Ground state of 4 logarithmic charges on the interval (−1, 1) beside 3 fixed charges

4 classical unit charges move on the interval (−1, 1), with the pair energy −ln|x − x′|. Each also has the energy U(x) = −ln|x + 1| − 5 ln|x| − 2 ln|x − 1|, from a charge 1 fixed at −1, a charge 5 fixed at 0 and a charge 2 fixed at 1. Find the lowest energy E₀, and how many charges lie on each side of 0.

Bounds, including the cost of any other n, are rounded outwards (lower ones down, upper ones up). Gaps come from the printed bounds.

With the order fixed, and the number n of charges left of 0, every term is convex, so the energy lies above its tangent plane and a stationary point is that sector's minimum. Following Stieltjes, let y = Π(x − x_i). The force on x_i from the other mobile charges is y″/(2y′), and must equal U′ = −1/(x + 1) − 5/x − 2/(x − 1). So (x³ − x)y″ + (16x² + 2x − 10)y′ vanishes at all 4 zeros of y, and is a multiple of y. The leading power fixes the factor as 76x + λ, with λ still free.

Moving 76xy to the left leaves a tridiagonal eigenvalue problem for λ:
1 ↦ −76x
x ↦ −60x² + 2x − 10
x² ↦ −42x³ + 4x² − 22x
x³ ↦ −22x⁴ + 6x³ − 36x²
x⁴ ↦ 8x⁴ − 52x³
The leading minors of λ minus this matrix, by the three-term recursion, are
λ
λ² − 2λ − 760
λ³ − 6λ² − 2072λ + 3040
λ⁴ − 12λ³ − 3548λ² + 18496λ + 1130880
λ⁵ − 20λ⁴ − 4596λ³ + 53744λ² + 3353280λ − 12524800

The last has 5 real roots. Each gives a y with a different n, as isolating its zeros in interval arithmetic shows, so every sector is covered. Σx and E use the unrounded zeros.
λ | Σx | zeros | n | E, at least
−57.45 | −2.975 | −0.954, −0.848, −0.689, −0.484 | 4 | 17.6991
−26.699 | −1.577 | −0.942, −0.809, −0.602, 0.776 | 3 | 12.8993
3.593 | −0.2 | −0.924, −0.74, 0.625, 0.838 | 2 | 12.617625
34.309 | 1.196 | −0.884, 0.499, 0.709, 0.872 | 1 | 16.7867
66.247 | 2.648 | 0.399, 0.593, 0.761, 0.894 | 0 | 25.6551
Each sector attains its E, so 12.617625 ≤ E₀ ≤ 12.617626, with n = 2. Any other n costs at least 0.28 more. For n = 2, y ≈ x⁴ + 0.2003x³ − 1.227x² − 0.1285x + 0.3578.

Cluster bounds, for comparison. Averaging over all subsets of m charges, E is 12/(m(m − 1)) times the mean energy of a subset in the weaker field tU, with t = (m − 1)/3. The same equation gives a subset's minimum. The last column is the gap per pair, relative to the unit coupling.
m | t | best positions | minimum | factor | lower bound | gap
2 | 1/3 | −0.883, 0.774 | 1.22303 | 6 | 7.338 | 88%
3 | 2/3 | −0.926, −0.688, 0.776 | 5.42287 | 2 | 10.845 | 30%